¹⁴⁴Sm in the g7/2–d5/2–d3/2–h11/2–s1/2 shell model with a contact force

¹⁴⁴Sm is modelled as twelve protons outside an inert ¹³²Sn core, in the finite basis of the orbits 0g7/2, 1d5/2, 1d3/2, 0h11/2 and 2s1/2 at ε = 0, 1, 2.4, 2.8 and 3 MeV. They interact only through the contact force −C b³ δ(r₁ − r₂), for oscillator orbitals of length b, with C = 50 MeV. Bound the ground-state energy E, the lowest of 1.2×10⁷ levels.

Bounds are rounded outwards (lower ones down, upper ones up). Gaps come from the printed numbers, and each set of other percentages is rounded to sum to 100%, counting any unlisted rest.

Some diagonal elements of the interaction V, in MeV:
g7/2–g7/2, J = 0, 2, 4, 6: −1.91, −0.46, −0.22, −0.11
g7/2–d5/2, J = 1…6: 0, −0.06, 0, −0.14, 0, −0.37
g7/2–d3/2, J = 2…5: −0.54, 0, −0.17, 0
d5/2–d5/2, J = 0, 2, 4: −1.75, −0.40, −0.17
d5/2–d3/2, J = 1…4: 0, −0.20, 0, −0.67
d3/2–d3/2, J = 0, 2: −1.17, −0.23
Between J = 0 pairs in g7/2, d5/2, d3/2, h11/2, s1/2, V ≈ [−1.91, −0.91, −0.74, −2.02, −0.46; −0.91, −1.75, −1.43, −1.05, −0.65; −0.74, −1.43, −1.17, −0.86, −0.53; −2.02, −1.05, −0.86, −2.37, −0.53; −0.46, −0.65, −0.53, −0.53, −1.60].

Average over all determinants of (g7/2)⁸ (d5/2)⁴. Pair counts times means of the unrounded V are 28·(−0.2734) for g7/2–g7/2, 32·(−0.1309) for g7/2–d5/2 and 6·(−0.3497) for d5/2–d5/2. With Σε = 4, this centroid gives E ≤ −9.94.

H is the sum over 66 pairs of V + (ε₁ + ε₂)/11, whose lowest eigenvalues are at least −5.426 (J = 0⁺), −1.685 (J = 2⁺), −1.497 (J = 0⁺) and −0.865 (J = 4⁺). So E ≥ 66·(−5.426) ≥ −358.12. By Yang's bound one pair state holds at most 12·22/(2·32) = 33/8 pairs, so filling the multiplets gives E ≥ (33/8)·(−5.426) + (165/8)·(−1.685) + (33/8)·(−1.497) + (297/8)·(−0.865) ≥ −95.43.

Minimizing ⟨H⟩ over two-body density matrices that obey necessary conditions gives a lower bound. Coupled to good angular momentum, the matrix has 160 entries. D, Q and G require ⟨O†O⟩ ≥ 0 for O = aa, a†a† and a†a, and T1 and T2 require ⟨O†O + OO†⟩ ≥ 0 for a†a†a† and a†a†a, in blocks labelled by the rank and parity of O. Where a row's optimum clearly violates a block not yet imposed, one is named.
conditions | blocks, largest size | E ≥ | gap | violated eigenvalue | time
D | 17, 9 | −358.099 | 4023% | G(1⁺): −4.5 | 30 ms
DQ | 34, 9 | −358.099 | 4023% | G(1⁺): −4.5 | 70 ms
DG | 37, 14 | −18.998 | 7.3% | Q(0⁺): −0.12 | 0.1 s
DQG | 54, 14 | −18.982 | 7.1% | T2(5/2⁺): −0.14 | 0.2 s
+T1 | 81, 37 | −18.950 | 6.7% | T2(5/2⁺): −0.14 | 1 s
+T2 | 112, 118 | −18.481 | 1.1% | – | 14 s
From above, Hartree–Fock (0.1 s) gives −10.489 and seniority 0 (91 states, 80 ms) gives −18.385. So −18.481 ≤ E ≤ −18.385 MeV, with the lower bound from the +T2 row, whose own certificate isn't printed. Gaps to that upper bound are shares of 8.445 MeV, the trial state's gain below the centroid, and include that state's own error.

In the trial state, the DQG certificate's squares make up its gap of 0.597 MeV (G 59%, D 34%, Q 7%). Of its 20 G blocks, these matter most. Listed, from unrounded values, are the lowest eigenvalue at the DQ optimum, the MeV lost if the block is dropped, its squares' value in the trial state, and the main transitions in its leading square.
block | eigenvalue | loss | value | transitions
(1⁺) | −4.48 | 14 | 0.01 | 41% h11/2→h11/2, 28% d5/2→d5/2, 12% d3/2→d5/2
(3⁺) | −4.48 | 3.3 | 0.02 | 36% h11/2→h11/2, 32% g7/2→g7/2, 12% d5/2→d5/2
(5⁺) | −4.48 | 0.45 | 0.01 | 68% h11/2→h11/2, 15% g7/2→g7/2, 12% d5/2→g7/2
(2⁻) | −3.76 | 0.32 | 0.08 | 84% h11/2→g7/2, 16% g7/2→h11/2
(2⁺) | −4.28 | 0.093 | 0.05 | 44% d3/2→g7/2, 19% d5/2→g7/2, 9% g7/2→d5/2
(3⁻) | −3.76 | 0.074 | 0.02 | 48% h11/2→d5/2, 32% h11/2→g7/2, 16% d5/2→h11/2
(4⁻) | −3.76 | 0.070 | 0.03 | 32% h11/2→d3/2, 24% h11/2→g7/2, 23% d3/2→h11/2
(6⁻) | −3.76 | 0.061 | 0.03 | 27% s1/2→h11/2, 26% h11/2→d5/2, 23% h11/2→s1/2

The orbits' occupations (uncertified), and the number of pairs in the fullest J = 0 state, with I the total spin:
optimum | g7/2 | d5/2 | d3/2 | h11/2 | s1/2 | pairs | ⟨I²⟩
DQ | 3.58 | 2.45 | 1.49 | 3.80 | 0.67 | 66.00 | −2199.9
DQG | 6.05 | 3.01 | 0.90 | 1.78 | 0.26 | 3.17 | 0.01
+T1 | 6.00 | 3.05 | 0.91 | 1.79 | 0.25 | 3.20 | 0.01
+T2 | 5.84 | 3.03 | 0.92 | 1.96 | 0.26 | 3.31 | 0.2
Hartree–Fock | 8.00 | 3.96 | 0.03 | 0 | 0.01 | 1.00 | 5.2
seniority 0 | 5.75 | 3.01 | 0.97 | 2.00 | 0.27 | 3.36 | 0

With ⟨H⟩ ≤ −18.38 added, the last rung proves that the lowest state has, on average, 5.33 to 6.32 nucleons in g7/2, 2.56 to 3.50 in d5/2, 0.61 to 1.29 in d3/2, 1.49 to 2.44 in h11/2 and 0.10 to 0.47 in s1/2. So g7/2 holds at least 1.68 fewer than the 8 of simple filling.